Consistent marginals for the spin-½ compass bond-alternating chain with a staggered field along z

Each cell n ∈ ℤ has spins aₙ and bₙ of length ½ (ħ = 1), and

H = Σₙ [aˣₙbˣₙ − 0.25 bᶻₙaᶻₙ₊₁ + 0.1 aᶻₙ − 0.1 bᶻₙ].

Bound the ground-state energy per cell, e, by requiring a cluster's density matrix to look translation invariant.

Gaps and percentages come from the printed, rounded numbers, unless stated otherwise.

On the consecutive sites a₁, b₁, a₂, b₂, a₃ (written a₁…a₃), sharing each term equally among its copies gives

K = (1/2) (aˣ₁bˣ₁ + aˣ₂bˣ₂) − (1/8) (bᶻ₁aᶻ₂ + bᶻ₂aᶻ₃) + (1/30) (aᶻ₁ + aᶻ₂ + aᶻ₃) − (1/20) (bᶻ₁ + bᶻ₂),

whose translates add up to H. The sectors of K begin at −0.27585 for even parity of the number of steps down from all spins up and −0.27514 for odd. So e ≥ −0.27585 (bounds are verified and rounded outwards). Averaged over translations, the true state has the same reduced density matrix (marginal) on a₁b₁a₂ and a₂b₂a₃, and minimizing ⟨K⟩ under that condition raises the bound to −0.26679. To see what matters, each row below requires one more operator to have the same mean on all its copies in the cluster. Each was picked for its gain and simplicity, from up to 13 tried at that step.

operator | copies' means in the previous optimal density matrix | e ≥ | part of the full gain so far | lost if only this row is dropped (from unrounded values)
aᶻₙ | −0.14, −0.05, −0.50 | −0.26891 | 77% | 83%
bᶻₙaᶻₙ₊₁ | 0.007, 0.067 | −0.26752 | 92% | 14%
aˣₙbˣₙ | −0.239, −0.237 | −0.26692 | 99% | 7%

The multipliers of these conditions add terms that cancel between translates. Rounded, they give the certificate

K′ = 0.21 aˣ₁bˣ₁ + 0.79 aˣ₂bˣ₂ − 0.15 bᶻ₁aᶻ₂ − 0.1 bᶻ₂aᶻ₃ + 0.085 aᶻ₂ + 0.015 aᶻ₃ − 0.05 bᶻ₁ − 0.05 bᶻ₂.

The sectors of K′ begin at −0.26745 for even parity and −0.26745 for odd. So e ≥ −0.26745. The last row's −0.26692 uses the multipliers before rounding, and the full −0.26679 uses all the conditions, in separate certificates.

On b₁…a₄, equal shares give −0.28712, and equal marginals on b₁…a₃ and b₂…a₄ give −0.26665.

operator | copies' means in the previous optimal density matrix | e ≥ | part of the full gain so far
aᶻₙ | 0.07, −0.07, −0.50 | −0.27523 | 58%
bᶻₙ | 0.50, 0.10, 0.04 | −0.26703 | 98%

Rounded, the multipliers of these conditions give

K″ = 0.5 aˣ₂bˣ₂ + 0.5 aˣ₃bˣ₃ − 0.08 bᶻ₁aᶻ₂ − 0.09 bᶻ₂aᶻ₃ − 0.08 bᶻ₃aᶻ₄ + 0.06 aᶻ₂ + 0.03 aᶻ₃ + 0.01 aᶻ₄ − 0.01 bᶻ₁ − 0.03 bᶻ₂ − 0.06 bᶻ₃.

The sectors of K″ begin at −0.26751 for even parity and −0.26817 for odd. So e ≥ −0.26817. The last row's −0.26703 uses the multipliers before rounding, and the full −0.26665 uses all the conditions, in separate certificates.

Matrix-product states of bond dimension χ give e ≤ −0.266424 (χ = 2) and −0.266434 (χ = 4 to 32). The best product state found has −0.258000, so the correlation energy is about 0.008434. The table's three lower bounds impose no condition, equal means for the terms of H, and equal marginals. The gap from the third to −0.266434 is given relative to the correlation energy.

best cluster tried of each length | states | no condition | terms of H | marginals | gap | time
a₁b₁a₂ | 8 | −0.278 | −0.2716 | −0.2716 | 61% | 0.4 s
a₁…b₂ | 16 | −0.2696 | −0.2696 | −0.2696 | 38% | 0.03 s
a₁…a₃ | 32 | −0.27585 | −0.26679 | −0.26679 | 4.2% | 0.04 s
b₁…a₄ | 64 | −0.28712 | −0.26665 | −0.26665 | 2.6% | 0.05 s
a₁…a₄ | 128 | −0.2736 | −0.266483 | −0.266482 | 0.57% | 0.2 s
a₁…b₄ | 256 | −0.26781 | −0.266483 | −0.266482 | 0.57% | 1 s

Hence −0.266482 ≤ e ≤ −0.266434. The lower bound comes from the marginals on a₁…b₄, by a separate certificate that is not printed.

uncertified mean | optimum on 5 spins | on 8 | trial state
aˣₙbˣₙ | −0.238 | −0.239 | −0.239
bᶻₙaᶻₙ₊₁ | 0.015 | 0.011 | 0.011
aᶻₙ | −0.123 | −0.124 | −0.124
bᶻₙ | 0.123 | 0.124 | 0.124

The optimum has entropy 0.96 bits on a₁…a₃ but 0.99 on a₁b₁a₂, a drop that no translation-invariant state can have. On a₁…b₄ the drop is 0.057 bits.

With coefficient g on O = −aᶻₙ + bᶻₙ, equal marginals within a₁…a₄ and freshly optimized trial states with χ ≤ 16 give:

g | e ≥ | e ≤ | product state | gap | ⟨O⟩ at the optimum | in the trial state
−0.05 | −0.257133 | −0.257065 | −0.252000 | 1.3% | 0.125 | 0.126
−0.1 | −0.266482 | −0.266434 | −0.258000 | 0.57% | 0.248 | 0.249
−0.15 | −0.281852 | −0.281823 | −0.268000 | 0.21% | 0.365 | 0.366
−0.2 | −0.302868 | −0.302854 | −0.282000 | 0.067% | 0.473 | 0.474
−0.3 | −0.359494 | −0.359490 | −0.322000 | 0.011% | 0.649 | 0.649